Effective mass along ∇x from the ground state's density, in a body-centred cubic lattice with space group I4₁32

In the infinite continuum, H = −∇² + (∇²√ρ)/√ρ has ground state √ρ, where

ρ = 1 + 0.4 C₁ − 0.7 C₂
C₁ = sin 2x cos y sin z + cyclic
C₂ = sin 2x sin 2y sin 2z

For small k along ∇x the lowest band is φ|k|². Bound φ = m/m*, which is also a mean-field condensate's superfluid fraction at this density. “+ cyclic” adds the two images, under x → y → z → x, of all the terms before it in its sum.

Bounds and percentage ranges are rounded outwards (lower limits down, upper ones up). Percentages come from the printed numbers.

For periodic u, the state √ρ exp(iκ(x + u)) has energy κ²J, where J = ⟨ρ|∇(x + u)|²⟩ is a mean over the cell. The best u is exact to order κ², so φ = min J. Subdividing the cell proves 0.05 ≤ ρ ≤ 2.31, so φ ≥ 0.05. By Cauchy–Schwarz, any conserved current also gives a lower bound. A uniform one gives φ ≥ 1/⟨1/ρ⟩ ≥ 0.80, and straight streamlines (Leggett) the mean of each line's harmonic mean, φ ≥ 0.84. At fixed x, ρ averages to 1, so no u(x) improves on φ ≤ 1.

Any u has a residual r = ∇·ρ∇(x + u), and correcting it would lower J by exactly ⟨r (−∇·ρ∇)⁻¹ r⟩. Replacing ρ there by its extremes puts the minimum between J − R/0.05 and J − R/2.31, where R = ⟨r (−∇²)⁻¹ r⟩. These 27 waves are needed, with −∇²f = tf:

wave | t | mean square
f₁ = cos 2x cos y sin z | 6 | 1/8
f₂ = cos x sin 2y cos z − sin x sin y sin 2z | 6 | 1/4
f₃ = cos 2x sin 2y sin 2z | 12 | 1/8
f₄ = cos x cos y − sin x sin z | 2 | 1/2
f₅ = sin 2x cos 2y + sin 2x cos 2z | 8 | 1/2
f₆ = cos 3x cos y + sin 3x sin z | 10 | 1/2
f₇ = cos x cos 3y + sin x sin 3z | 10 | 1/2
f₈ = cos 3x sin 2y cos z + sin 3x sin y sin 2z | 14 | 1/4
f₉ = cos 2x cos 3y sin z − cos 2x cos y sin 3z | 14 | 1/4
f₁₀ = sin x sin 3y sin 2z + cos x sin 2y cos 3z | 14 | 1/4
f₁₁ = sin 4x | 16 | 1/2
f₁₂ = sin 4x sin y cos z | 18 | 1/8
f₁₃ = cos 3x cos 3y − sin 3x sin 3z | 18 | 1/2
f₁₄ = sin x cos 4y sin z − cos x cos y cos 4z | 18 | 1/4
f₁₅ = sin 4x cos 2y − sin 4x cos 2z | 20 | 1/2
f₁₆ = sin 2x cos 4y − sin 2x cos 4z | 20 | 1/2
f₁₇ = sin 3x sin 3y sin 2z − cos 3x sin 2y cos 3z | 22 | 1/4
f₁₈ = cos 2x cos 3y sin 3z | 22 | 1/8
f₁₉ = sin 4x cos 2y cos 2z | 24 | 1/8
f₂₀ = sin 2x cos 4y cos 2z + sin 2x cos 2y cos 4z | 24 | 1/4
f₂₁ = sin 4x sin 3y cos z − sin 4x sin y cos 3z | 26 | 1/4
f₂₂ = sin 3x cos 4y sin z + cos 3x cos y cos 4z | 26 | 1/4
f₂₃ = sin x cos 4y sin 3z + cos x cos 3y cos 4z | 26 | 1/4
f₂₄ = sin 4x cos 4y + sin 4x cos 4z | 32 | 1/2
f₂₅ = sin 4x sin 3y cos 3z | 34 | 1/8
f₂₆ = sin 3x cos 4y sin 3z − cos 3x cos 3y cos 4z | 34 | 1/4
f₂₇ = sin 4x cos 4y cos 4z | 48 | 1/8

∇x·∇C₁ = 2 f₁ + f₂ and ∇x·∇C₂ = 2 f₃. So u = 0 has r = 0.8 f₁ + 0.4 f₂ − 1.4 f₃ and R = 0.8²×(1/8)/6 + 0.4²×(1/4)/6 + 1.4²×(1/8)/12 ≈ 0.04042, giving 0.191 ≤ φ ≤ 0.983, which gains nothing from below. Next vary u in f₁, f₂ and f₃.

−∇·(C₁∇f₁) = (3/8) f₂ + (7/8) f₈ − (7/8) f₁₀ + f₁₁ + (5/4) f₁₅ + (11/8) f₁₇ − (3/2) f₁₉
−∇·(C₂∇f₁) = (3/4) f₁₂ + (5/4) f₂₁ − (7/4) f₂₅
−∇·(C₁∇f₂) = (3/4) f₁ − (3/8) f₂ + (1/2) f₅ + (7/8) f₈ − (7/4) f₉ + (7/8) f₁₀ − (5/4) f₁₆ + (11/8) f₁₇ − (11/4) f₁₈ − (3/2) f₂₀
−∇·(C₂∇f₂) = (1/4) f₄ + (1/4) f₆ + (1/4) f₇ − (3/4) f₁₃ − (3/4) f₁₄ − (5/4) f₂₂ − (5/4) f₂₃ − (7/4) f₂₆
−∇·(C₁∇f₃) = (1/2) f₄ + f₆ − f₇ + (3/2) f₁₂ − (3/2) f₁₃ + (3/2) f₁₄ + 2 f₂₁ − 2 f₂₂ + 2 f₂₃ − (5/2) f₂₅ − (5/2) f₂₆
−∇·(C₂∇f₃) = f₁₁ − 2 f₂₄ + 3 f₂₇

With coefficients c₁, c₂ and c₃, J = 1 − 0.2 c₁ − 0.2 c₂ + 0.35 c₃ + 0.75 c₁² + 0.075 c₁c₂ + 1.4625 c₂² + 1.5 c₃². Near its minimum, u = 0.13 f₁ + 0.07 f₂ − 0.12 f₃ has J ≈ 0.9601 and
r = −0.001 f₁ − 0.029 f₂ + 0.04 f₃ + 0.03625 f₄ − 0.014 f₅ + 0.06025 f₆ − 0.03575 f₇ − 0.07 f₈ + 0.049 f₉ + 0.021 f₁₀ − 0.136 f₁₁ + 0.14025 f₁₂ − 0.10875 f₁₃ + 0.03525 f₁₄ − 0.065 f₁₅ + 0.035 f₁₆ − 0.11 f₁₇ + 0.077 f₁₈ + 0.078 f₁₉ + 0.042 f₂₀ + 0.20975 f₂₁ − 0.15725 f₂₂ + 0.03475 f₂₃ + 0.168 f₂₄ − 0.27925 f₂₅ − 0.20575 f₂₆ − 0.252 f₂₇.
Then R ≈ 0.00407 (its largest parts being 14% from f₁₁, 11% from f₂₄ and 10% from f₂₁), so 0.878 ≤ φ ≤ 0.959. The best u has the symmetry of ∇x·∇ρ, and all such waves up to a cutoff give:

symmetrized waves in u | J ≤ | φ ≥ | φ ≤ | width/(1 − φ) | time
9 with t ≤ 12 | 0.960 | 0.894 | 0.959 | 146% | 1 ms
20 with t ≤ 18 | 0.959 | 0.913 | 0.958 | 101% | 10 ms
44 with t ≤ 30 | 0.958 | 0.930 | 0.957 | 61% | 8 ms
107 with t ≤ 54 | 0.9558 | 0.9515 | 0.9557 | 9.4% | 24 ms
241 with t ≤ 94 | 0.95549 | 0.95453 | 0.95547 | 2.1% | 89 ms
409 with t ≤ 134 | 0.95542 | 0.95508 | 0.95541 | 0.74% | 63 ms

So 1.04667 ≤ m*/m ≤ 1.04704. The table's percentages take 1 − φ as 0.04459. Second order in ρ − 1 gives 1 − 0.04042, which is provably too high, by 9.3% to 11% of 1 − φ.

Changing the modulation gives:

ρ | second order | certified φ
1 + 0.2 C₁ − 0.35 C₂ | 0.9899 | [0.9897, 0.9898]
1 − 0.2 C₁ + 0.35 C₂ | 0.9899 | [0.9895, 0.9896]
1 − 0.7 C₂ | 0.9796 | [0.9786, 0.9787]
1 + 0.4 C₁ | 0.9800 | [0.9799, 0.9800]